Inner projections for two particles on a sphere, with dipolar repulsion

Two spin-½ fermions on the surface of a sphere in ℝ³ have H = −½(∇₁² + ∇₂²) + V, with V = 5/r³ along the chord r, for unit radius. E is the lowest level of symmetry ¹D°, whose states are functions of r times (x₁y₂ − x₂y₁)(z₁ − z₂) + (x₁z₂ − x₂z₁)(y₁ − y₂).

Bounds are rounded outwards (lower ones down, upper ones up). Gaps come from the printed numbers.

Write the state as f(r) times the free state with orbital momenta 1 and 2. On f, H = 4 + K + V, and means ⟨…⟩ have the weight r⁵(4 − r²) on [0, 2]. Here Krᵏ = ¼k(k + 8) rᵏ − k(k + 4) rᵏ⁻², so Kr = −5/r + (9/4)r and Kr² = −12 + 5r². Its levels are 0, 5, 12, … ⟨Krᵏ⟩ = 0 and ⟨r⟩ = 32/21 give ⟨r⁻¹⟩ = 24/35, ⟨r²⟩ = 12/5, ⟨r³⟩ = 128/33, ⟨r⁴⟩ = 32/5, ⟨r⁵⟩ = 1536/143, ⟨r⁶⟩ = 128/7 and ⟨r⁷⟩ = 2048/65.

Schwarz's inequality gives V ≥ |g⟩⟨g|/⟨g²/V⟩ for any g. Choosing g = (K − ε)f makes this weaker repulsion solvable: it lifts as many of K's levels above ε as the quadratic form G = ⟨fg⟩ + ⟨g²/V⟩ has negative directions. Try f = 1, with Kf = 0 and 1/V = r³/5:
⟨r³f²⟩ = ⟨r³⟩ = 128/33.
So G = (128/165)ε² − ε, negative from 0 to 1.289. Hence E − 4 ≥ 1.289.

At ε = 1.587, one level must be lifted:
f = 1 − 3.5r + 0.31r²
g = 17.5/r − 5.307 − 2.3205r + 1.05803r²
⟨fg⟩ ≈ ⟨17.5/r − 66.557 + 21.679r + 7.53461r² − 4.42246r³ + 0.3279893r⁴⟩ ≈ −18.4939
⟨g²/V⟩ ≈ ⟨61.25r − 37.149r² − 10.61065r³ + 12.332167r⁴ − 1.169042r⁵ − 0.98206345r⁶ + 0.2238855r⁷⟩ ≈ 18.4845.
G ≈ −0.0094 < 0, so E − 4 ≥ 1.587. Bazley's projection on 1, 2, 4, 8 and 16 of K's eigenfunctions gives 1.289, 1.542, 1.5857, 1.5877868 and 1.58779490.

Building f from the first n of 1, r, r², …, with Rayleigh–Ritz in the same, encloses E − 4. Gaps are relative to V's shift of this level, about 1.59.
n | lower | upper | gap | time
2 | 1.5840 | 1.5890 | 0.31% | 10 ms
3 | 1.58770 | 1.58798 | 0.018% | 10 ms
4 | 1.58770 | 1.58792 | 0.014% | 10 ms
6 | 1.587783 | 1.587801 | 0.0011% | 20 ms
8 | 1.58779499 | 1.58779532 | 2.1×10⁻⁵% | 30 ms
12 | 1.587795223 | 1.587795240 | 1.1×10⁻⁶% | 70 ms
So 5.587795223 ≤ E ≤ 5.587795240.